Temple and Lehmann bounds for a sum of inverse powers in the s wave

In the continuum in three dimensions, H = −∇² + V(r) (ħ = 1, mass ½), with V(r) = −1/√r − 6/r. Bound the lowest level E with ℓ = 0, using N-term polynomials in r times r e^(−3r) or in r² times r e^(−3r²) as reduced radial functions. Errors are relative to the binding energy.

Bounds are rounded outwards (lower ones down, upper ones up), and Temple's parameter ρ is rounded down. Errors and the gap come from the printed numbers.

Temple's bound, E ≥ ⟨H⟩ − σ²/(ρ − ⟨H⟩) with σ² = ⟨H²⟩ − ⟨H⟩², follows from (H − E)(H − ρ) ≥ 0. It needs a ρ above ⟨H⟩ and no higher than the rest of this sector's spectrum. Interval arithmetic shows V ≥ −0.4546 − 6.55/r. That Coulomb potential, a constant plus −b/r with b = 6.55, adds −b²/(2n + 2)² to that constant for n nodes. It therefore has its second level at −0.4546 − (6.55/4)² ≈ −3.136, so take ρ = −3.2. For reference, node counting gives −10.6465389 < E < −10.6465388. The tables give the N-term Ritz upper bound, that state's variance and Temple bound, and Lehmann's lower bound. Brackets give errors from the middle of the node count's interval.

For u = r e^(−3r), Hu/u = −1/√r − 9. ⟨1/√r⟩ = 3√6 √π/8 ≈ 1.628103, so ⟨H⟩ ≈ −10.628103. The square is 1/r + 18/√r + 81, so ⟨H²⟩ ≈ 3.0000 + 29.3059 + 81.0000 ≈ 113.3059 and σ² ≈ 0.3493. Temple subtracts 0.3493/7.428 ≈ 0.04702.
With u normalized and ru added, the matrices of 1, H and H² are S ≈ [[1, 0.5], [0.5, 0.333333]], H ≈ [[−10.6281, −5.17838], [−5.17838, −2.39572]] and G ≈ [[113.306, 56.967], [56.967, 50.9948]]. From the unrounded entries, Ritz's equation is λ² + 9.12053041λ − 16.2435278 ≈ 0. Lehmann's bound, the best Temple bound in the span, is the root below ρ of det(G − ρH − λ(H − ρS)), here λ² − 47.1048544λ − 615.163112 ≈ 0.
N | Ritz | its σ² | its Temple bound | Lehmann
1 | −10.628 (0.17%) | 0.3493 | −10.676 (0.28%) | −10.676 (0.28%)
2 | −10.64627 (0.0025%) | 0.110 | −10.662 (0.15%) | −10.6511 (0.043%)
3 | −10.646450 (0.00083%) | 0.0565 | −10.6541 (0.071%) | −10.6486 (0.019%)
4 | −10.646516 (0.00021%) | 0.0276 | −10.6503 (0.035%) | −10.6476 (0.010%)
6 | −10.6465352 (0.000034%) | 0.0107 | −10.6480 (0.014%) | −10.64700 (0.0043%)
8 | −10.6465378 (9.9×10⁻⁶%) | 0.00568 | −10.64731 (0.0072%) | −10.64679 (0.0024%)
At N = 8 (50 ms), the Ritz state's innermost 1% of probability carries 98% of σ², and its outermost 1% carries under 1%. The node count's ρ = −3.06 would take Lehmann's bound to −10.64678 (0.0023%).

For u = r e^(−3r²), Hu/u = −6/r − 1/√r + 18 − 36r². ⟨1/r⟩ = 2√6/√π ≈ 2.763953, ⟨1/√r⟩ ≈ 1.600715 and ⟨r²⟩ = 1/4 = 0.25, so ⟨H⟩ ≈ −9.18443. The square is 36/r² + 12/r^(3/2) − 215/r − 36/√r + 324 + 432r + 72r^(3/2) − 1296r² + 1296r⁴, so ⟨H²⟩ ≈ 432.0 + 63.6 − 594.2 − 57.6 + 324.0 + 199.0 + 24.0 − 324.0 + 135.0 ≈ 201.8 and σ² ≈ 117.4. Temple subtracts 117.4/5.984 ≈ 19.62.
Adding r²u gives S ≈ [[1, 0.25], [0.25, 0.104167]], H ≈ [[−9.18443, −2.34744], [−2.34744, −0.358874]] and G ≈ [[201.751, 31.7614], [31.7614, 12.8537]]. From the unrounded entries, Ritz's equation is λ² + 3.40483λ − 53.1457 ≈ 0. Lehmann's is λ² + 0.266721λ − 637.675 ≈ 0.
N | Ritz | its σ² | its Temple bound | Lehmann
1 | −9.18 (14%) | 117.4 | −28.9 (171%) | −28.9 (171%)
2 | −9.18 (14%) | 114 | −28.3 (166%) | −25.4 (139%)
3 | −10.05 (5.6%) | 105.8 | −25.5 (140%) | −19.9 (87%)
4 | −10.07 (5.4%) | 109 | −26.0 (144%) | −19.1 (79%)
6 | −10.31 (3.2%) | 107 | −25.4 (139%) | −16.7 (57%)
8 | −10.41 (2.2%) | 104 | −24.9 (134%) | −15.3 (44%)
At N = 8 (60 ms), the Ritz state's innermost 1% of probability carries 82% of σ², and its outermost 1% carries 1%.

With ρ = −3.2, the tables give at best −10.64679 ≤ E ≤ −10.6465378, a gap of 0.0024%.